Do 4dπ and 4fπ cross in FB¹³⁺?

An electron in ℝ³ has H = −½Δ − 9/r_A − 5/r_B in atomic units, with A and B fixed R apart. In ξ = (r_A+r_B)/R and η = (r_B−r_A)/R, the level 4dπ has axial angular momentum m = 1, one node in ξ and one node in η, and 4fπ has m = 1, no node in ξ and 2 nodes in η (the names are those of the united atom). Are their energies E(R) ever equal?

Bounds are rounded outwards (lower ones down, upper ones up). The column "apart by at least" and the percentage come from the printed bounds.

4dπ starts from charge 14's 4d as −49/8 − (21/16)R². 3pπ and 4dπ never cross, so at large R they end at −9/2 (n = 3 on A) and −81/32 (n = 4 on A), 4dπ with parabolic numbers n₁ = 1, n₂ = 1. There it is about −81/32 − 5/R.
4fπ starts from charge 14's 4f as −49/8 − (21/32)R². 2pπ, 3dπ and 4fπ never cross, so at large R they end at −81/8 (n = 2 on A), −9/2 (n = 3 on A) and −25/8 (n = 2 on B), 4fπ with parabolic numbers n₁ = 0, n₂ = 0. There it is about −25/8 − 9/R.
These series put 4dπ lower at small R and 4fπ lower at large R.

With E = −2p²/R², 2r_Ar_B(H−E) is the sum of X = −∂(ξ²−1)∂ + 1/(ξ²−1) + p²(ξ²−1) − 14Rξ on ξ > 1 and Y = −∂(1−η²)∂ + 1/(1−η²) + p²(1−η²) − 4Rη on |η| < 1. 4dπ pairs X's second eigenvalue α with Y's second β, and 4fπ the lowest with the third. As α + β grows with p and vanishes at the level, a level is above a trial energy exactly when its α + β > 0 there. On Laguerre and Legendre series, X and Y are diagonal plus a sum of squares. Dropping the squares beyond a cut gives exact floors under α and β, and zeroing the coefficients beyond it gives ceilings.
At R = 0.3 and p = 0.528, 4dπ has α ≤ −6.19 and β ≤ 6.18, so α + β ≤ −0.01; 4fπ has α ≥ −12.14 and β ≥ 12.16, so α + β ≥ 0.02. So 4dπ < −2(0.528/0.3)² < 4fπ.
At R = 0.5 and p = 0.885, 4dπ has α ≥ −6.42 and β ≥ 6.50, so α + β ≥ 0.08; 4fπ has α ≤ −12.50 and β ≤ 12.46, so α + β ≤ −0.04. So 4fπ < −2(0.885/0.5)² < 4dπ.
Hence they cross between 0.3 and 0.5. At 0.5, cuts at N Laguerre and L Legendre terms give:
N | L | 4fπ | 4dπ | apart by at least | time
3 | 4 | [−6.49, −6.28] | [−6.23, −6.19] | 0.05 | 7 ms
3 | 6 | [−6.292, −6.286] | [−6.222, −6.191] | 0.064 | 6 ms
4 | 6 | [−6.2893, −6.2891] | [−6.2157, −6.2151] | 0.0734 | 6 ms

Bisecting [0.3, 0.5], with cuts that enclose each level to 1/30 of their difference before rounding:
R | 4dπ | 4fπ | lower | N, L (each the larger of the two levels')
0.4 | [−6.2220, −6.2218] | [−6.2307, −6.2305] | 4fπ | 5, 6
0.35 | [−6.2152, −6.2150] | [−6.2059, −6.2057] | 4dπ | 5, 6
0.38 | [−6.21992, −6.21990] | [−6.22032, −6.22030] | 4fπ | 6, 6
0.36 | [−6.2170, −6.2168] | [−6.2106, −6.2104] | 4dπ | 5, 6
0.37 | [−6.2186, −6.2184] | [−6.2154, −6.2153] | 4dπ | 5, 6
0.375 | [−6.2193, −6.2192] | [−6.2179, −6.2178] | 4dπ | 6, 6
0.378 | [−6.21967, −6.21965] | [−6.21931, −6.21930] | 4dπ | 6, 7
0.379 | [−6.219789, −6.219787] | [−6.219807, −6.219806] | 4fπ | 8, 7
A crossing lies in [0.378, 0.379], a range of 0.26%. The product RE falls as R grows, by the virial theorem, so the energy there is between 0.379×(−6.2198)/0.378 ≥ −6.237 and 0.378×(−6.2196)/0.379 ≤ −6.203, using long cuts for 4dπ's floor at 0.379 and its ceiling at 0.378.

There, uncertified, 4dπ has kinetic energy 6.27, ⟨ξ⟩ = 3.98 and ⟨η⟩ = −0.04 in its eigenfunctions of X and Y, and 4fπ has 6.41, 5.21 and −0.03, so the slopes differ by 0.14/0.378 ≈ 0.37. Both have m = 1, yet the non-crossing rule fails, because α is a further conserved quantity: about −6.29 for 4dπ and −12.3 for 4fπ.

Since RE falls, on a stretch [x, y] the difference 4dπ − 4fπ is at least (y × 4dπ's floor at y − x × 4fπ's ceiling at x)/y:
on [0.913, 1], (0.913×6.6 − 1×5.86)/1 ≥ 0.165;
on [0.848, 0.913], (0.848×6.55 − 0.913×5.95)/0.913 ≥ 0.133;
on [0.797, 0.848], (0.797×6.51 − 0.848×6.01)/0.848 ≥ 0.108;
on [0.756, 0.797], (0.756×6.48 − 0.797×6.06)/0.797 ≥ 0.0866;
on [0.723, 0.756], (0.723×6.45 − 0.756×6.09)/0.756 ≥ 0.0784;
on [0.695, 0.723], (0.695×6.43 − 0.723×6.11)/0.723 ≥ 0.0709;
on [0.671, 0.695], (0.671×6.41 − 0.695×6.13)/0.695 ≥ 0.0586;
on [0.5, 0.5019], (0.5×6.289 − 0.5019×6.216)/0.5019 ≥ 0.0491.
With 17 more such stretches, not shown, that excludes a crossing from 0.5 to 1.